Seven quantum particles joined as a network of 12 bonds: bounds from springs

Seven distinguishable particles of mass 1, except that number 7 has mass 2, move in the three-dimensional continuum at zero total momentum. They are bonded along 14, 15, 17, 23, 25, 26, 35, 36, 45, 47, 56, 57, and H = Σpᵢ²/2mᵢ + Σ_bonds v(r), with ħ = 1. Bound the ground-state energy E for v = −1/r and v = r.

Bounds are rounded outwards (lower ones down, upper ones up), and the constants in their formulas in the safe direction; error margins can move even an exact value by one in its last digit. Percentages come from the printed numbers.

If the kinetic energy is at least Σap², with each p conjugate to its bond, then E is at least the sum of the lowest levels e(a) of ap² + v. The naive split divides each particle's 1/2m equally among its bonds. Any springs kr²/2 on the bonds give a split that wastes nothing: if their ground state has ⟨r²⟩ = (3/2)D on a bond, then a = kD²/2 and p = Σₗ⟨rₗ·r⟩pₗ/⟨r²⟩ (optimized Hall–Post). In the tables D, a and e are rounded down in turn, and sums count each bond of a row. For k = 1 the normal modes' z = ω² solve (z − 4)³(2z³ − 21z² + 54z − 32) = 0, and are 0.852, 2.70, 4, 4, 4, 6.94, so Σω = ΣD ≈ 11.20.
bonds | naive a | D | a
14 | 1/6 + 1/6 = 1/3 | 0.999999 | 0.499999
15, 45 | 1/6 + 1/12 = 1/4 | 0.940057 | 0.441853
17, 47 | 1/6 + 1/12 = 1/4 | 0.859697 | 0.369539
23, 26, 36 | 1/6 + 1/6 = 1/3 | 0.999999 | 0.499999
25, 35, 56 | 1/6 + 1/12 = 1/4 | 0.938192 | 0.440102
57 | 1/12 + 1/12 = 1/6 | 0.788563 | 0.310915

For v = −1/r, scaling gives e(a) = −0.25/a. The best springs obey k ∝ 1/D^(3/2), solved by iteration (0.06 s) and rounded.
bond | naive e | e at k = 1 | tuned k | D | a | e
14 | −0.7500 | −0.5001 | 0.59 | 1.2194 | 0.4386 | −0.5700
15 (×2) | −1.0000 | −0.5658 | 0.68 | 1.1158 | 0.4233 | −0.5906
17 (×2) | −1.0000 | −0.6766 | 0.83 | 0.9729 | 0.3928 | −0.6365
23 (×3) | −0.7500 | −0.5001 | 0.47 | 1.4249 | 0.4771 | −0.5240
25 (×3) | −1.0000 | −0.5681 | 0.56 | 1.2670 | 0.4494 | −0.5563
57 | −1.5000 | −0.8041 | 1 | 0.8604 | 0.3701 | −0.6755
Summing over bonds gives E ≥ −11.5000 (naive), −6.9936 (k = 1) and −6.9406 (tuned k). Parabolas α + 0.216 kr²/2 that touch v lie above it, so envelope theory gives Σα + (3/2)Σω ≤ −9.2540 + 13.2758 × √0.216, and E ≤ −3.0839. A Gaussian with variances sD has ⟨H⟩ ≤ 3.3190/s − 8.8428/√s, so E ≤ −5.8899 at s = 0.563. Write it as exp(−ρ²/4s). Any function of this hyperradius ρ sees at most −0.73756∇² − 35.927/ρ in 18 dimensions, the operator that reproduces those terms, so E ≤ −6.0554.
Thus −6.9406 ≤ E ≤ −6.0554. Relative to the best upper bound, the three splits fall short by 90%, 15% and 15%, and the envelope misses by 49%. Tuning the springs closes 6% of the gap left at k = 1.

For v = r, scaling gives e(a) ≥ 2.3381 a^(1/3). The best springs obey k ∝ 1/√D, solved by iteration (0.06 s) and rounded.
bond | naive e | e at k = 1 | tuned k | D | a | e
14 | 1.621 | 1.85574 | 0.87 | 1.054092 | 0.483332 | 1.83489
15 (×2) | 1.472 | 1.78082 | 0.91 | 0.981083 | 0.437948 | 1.77556
17 (×2) | 1.472 | 1.67783 | 0.95 | 0.888253 | 0.374771 | 1.68571
23 (×3) | 1.621 | 1.85574 | 0.87 | 1.067521 | 0.495726 | 1.85044
25 (×3) | 1.472 | 1.77847 | 0.9 | 0.991788 | 0.442639 | 1.78188
57 | 1.286 | 1.58395 | 1 | 0.805469 | 0.324390 | 1.60651
Summing over bonds gives E ≥ 18.074 (naive), 21.25962 (k = 1) and 21.26090 (tuned k). Parabolas α + 0.882 kr²/2 that touch v lie above it, so envelope theory gives Σα + (3/2)Σω ≤ 7.503 + 15.990 × √0.882, and E ≤ 22.520. A Gaussian with variances sD has ⟨H⟩ ≤ 3.9975/s + 18.954 √s, so E ≤ 21.323 at s = 0.562. Functions of its hyperradius see at most −0.88834∇² + 4.5300 ρ in 18 dimensions, so E ≤ 21.310.
Thus 21.26090 ≤ E ≤ 21.310. Relative to the best upper bound, the three splits fall short by 15%, 0.24% and 0.23%, and the envelope misses by 5.7%. Tuning the springs closes 3% of the gap left at k = 1.